Free energy of the Ising antiferromagnet on the martini lattice

The infinite martini lattice has sites A, B, C and D in each cell (x,y). The bonds are A–B, A–C, A–D(0,−1), B–C, B–D(−1,0), C–D and their translates, where a bare letter means cell 0. Each site has a spin + or −, and δᵢⱼ is 1 for equal spins and 0 otherwise. The Boltzmann weight has a factor (1/2)^δᵢⱼ for each bond. Up to a shift of the energy's zero, that is H = −ΣJσᵢσⱼ with βJ = −0.347. Z sums these weights on a box of N sites with free boundaries. Bound p = lim (ln Z)/N, which is −βf per site.

Bounds are rounded outwards (lower ones down, upper ones up). Gaps and percentages come from the printed numbers.

The best product state found is uniform. By Gibbs–Bogoliubov, p is at least any state's entropy plus its mean log weight, here ln 2 + (3/4) ln(1/2), so p ≥ 0.1732.

Order the sites by y, then x, then letter, and write the weight as a product of one factor W per site, which depends on that site and on a few earlier ones, its shield. Summing over the last site turns its W into a number R(shield), and so on backwards, so each site multiplies Z by between min R and max R. Moving a positive factor from some sites in one W to their translates in another leaves p unchanged, and can make R more even. Each site is numbered 0, and its shield 1, 2, … is the first k of its list, but always includes those before the semicolon, with which it interacts.
A: D(0,−1); D(−1,0), D(1,−1), D(2,−1), D(3,−1), D(−2,0), D(4,−1), D(−3,0)
B: A, D(−1,0); D(1,−1), D(2,−1), D(3,−1), D(−2,0), D(4,−1), D(−3,0)
C: B, A; D(1,−1), D(−1,0), D(2,−1), D(3,−1), D(−2,0), D(4,−1)
D: C; D(1,−1), D(−1,0), D(2,−1), D(3,−1), D(−2,0), D(4,−1), D(−3,0)
Shield states are listed up to reversing all spins.

With nothing moved, only the sites that interact with site 0 matter.
A: W = (1/2)^δ₀₁, and R = 1/2 + 1 = 3/2 always.
B: W = (1/2)^(δ₀₁ + δ₀₂), so R(++) = 1/4 + 1 = 5/4, R(+−) = 2×1/2 = 1.
C: W = (1/2)^(δ₀₁ + δ₀₂), so R(++) = 1/4 + 1 = 5/4, R(+−) = 2×1/2 = 1.
D: W = (1/2)^δ₀₁, and R = 1/2 + 1 = 3/2 always.
Hence 3/2 × 1 × 1 × 3/2 ≤ e^(4p) ≤ 3/2 × 5/4 × 5/4 × 3/2, and 0.202 ≤ p ≤ 0.315.

At k = 1, move factors from 1,2 of C to 0,1 of B.
A: W = (1/2)^δ₀₁, and R = 1/2 + 1 = 3/2 always.
B: W = (1/2)^(δ₀₁ + δ₀₂) · (5/4)^δ₀₁, so R(++) = 5/16 + 1 = 21/16, R(+−) = 5/8 + 1/2 = 9/8.
C: W = (1/2)^(δ₀₁ + δ₀₂) · (4/5)^δ₁₂, and R = 1/5 + 4/5 = 1 always.
D: W = (1/2)^δ₀₁, and R = 1/2 + 1 = 3/2 always.
Hence 3/2 × 9/8 × 1 × 3/2 ≤ e^(4p) ≤ 3/2 × 21/16 × 1 × 3/2, and 0.232 ≤ p ≤ 0.271.

At k = 2, move factors from 1,2 of A to 2,0 of D; 1,2 of B to 0,2 of A and 1,2 of C to 0,1 of B.
A: W = (1/2)^δ₀₁ · (20/19)^δ₁₂ · (7/6)^δ₀₂, and R = 35/57 + 20/19 = 5/3 always.
B: W = (1/2)^(δ₀₁ + δ₀₂) · (6/7)^δ₁₂ · (5/4)^δ₀₁, and R = 15/56 + 6/7 = 9/8 always.
C: W = (1/2)^(δ₀₁ + δ₀₂) · (4/5)^δ₁₂, and R = 1/5 + 4/5 = 1 always.
D: W = (1/2)^δ₀₁ · (19/20)^δ₀₂, so R(++) = 19/40 + 1 = 59/40, R(+−) = 1/2 + 19/20 = 29/20.
Hence 5/3 × 9/8 × 1 × 29/20 ≤ e^(4p) ≤ 5/3 × 9/8 × 1 × 59/40, and 0.2500 ≤ p ≤ 0.2544.

At k = 3, move factors from 1,2 of A to 2,0 of D; 1,2 of B to 0,2 of A; 1,2 of C to 0,1 of B and 1,2 of D to 0,3 of C.
A: W = (1/2)^δ₀₁ · (20/19)^δ₁₂ · (7/6)^δ₀₂, and R = 35/57 + 20/19 = 5/3 always.
B: W = (1/2)^(δ₀₁ + δ₀₂) · (6/7)^δ₁₂ · (5/4)^δ₀₁, and R = 15/56 + 6/7 = 9/8 always.
C: W = (1/2)^(δ₀₁ + δ₀₂) · (4/5)^δ₁₂ · (59/58)^δ₀₃, so R(+++) = 59/290 + 4/5 = 291/290, R(++−) = 1/5 + 118/145 = 147/145, R(+−+) = R(+−−) = 59/116 + 1/2 = 117/116.
D: W = (1/2)^δ₀₁ · (19/20)^δ₀₂ · (58/59)^δ₁₂, and R = 551/1180 + 58/59 = 29/20 always.
Hence 5/3 × 9/8 × 291/290 × 29/20 ≤ e^(4p) ≤ 5/3 × 9/8 × 147/145 × 29/20, and 0.2509 ≤ p ≤ 0.2535.

Next, arbitrary moved factors are optimized for each side separately, the lower one by a local search. The upper bound is then the Markov entropy decomposition, which replaces the entropy per site by that of a site given its shield. Gaps are relative to Δ = p − 0.1733, the gain over uniformly random states, which is 0.0789 at the midpoint of the best bounds.
k | shield states | p ≥ | p ≤ | gap/Δ | time
1 | 6 | 0.232 | 0.271 | 49% | 0.08 s
2 | 8 | 0.2500 | 0.2544 | 5.6% | 0.08 s
3 | 16 | 0.25202 | 0.25235 | 0.42% | 0.09 s
4 | 32 | 0.25213 | 0.25224 | 0.14% | 0.1 s
6 | 128 | 0.2521833 | 0.2521862 | 0.0037% | 0.1 s
8 | 512 | 0.252184732 | 0.252184802 | 8.9×10⁻⁵% | 0.4 s

The Bethe approximation, 0.2616, lies 12% of Δ above the best upper bound. At k = 8, the upper bound is 0.315 with nothing moved, no better with one-site factors, 0.252184894 with pairs, no better with triples and 0.252184802 with four-site factors, as with all factors.

The local distribution that attains the k = 8 upper bound has, uncertified, ⟨δᵢⱼ⟩ = 0.359, against 0.500 in the product state. With the weight (1/2)^(δᵢⱼ) changed to w^(δᵢⱼ), the bounds on p are these.
w | product state ≥ | k = 8 ≥ | k = 8 ≤
1/5 | −0.318 | −0.16174 | −0.16162
1/3 | −0.104 | 0.0514711 | 0.0514770
2/5 | 0.007 | 0.1376078 | 0.1376090
1/2 | 0.173 | 0.25218473 | 0.25218481
3/5 | 0.310 | 0.35449434 | 0.35449435
2/3 | 0.389 | 0.41765673 | 0.41765674
4/5 | 0.525 | 0.53476323 | 0.53476324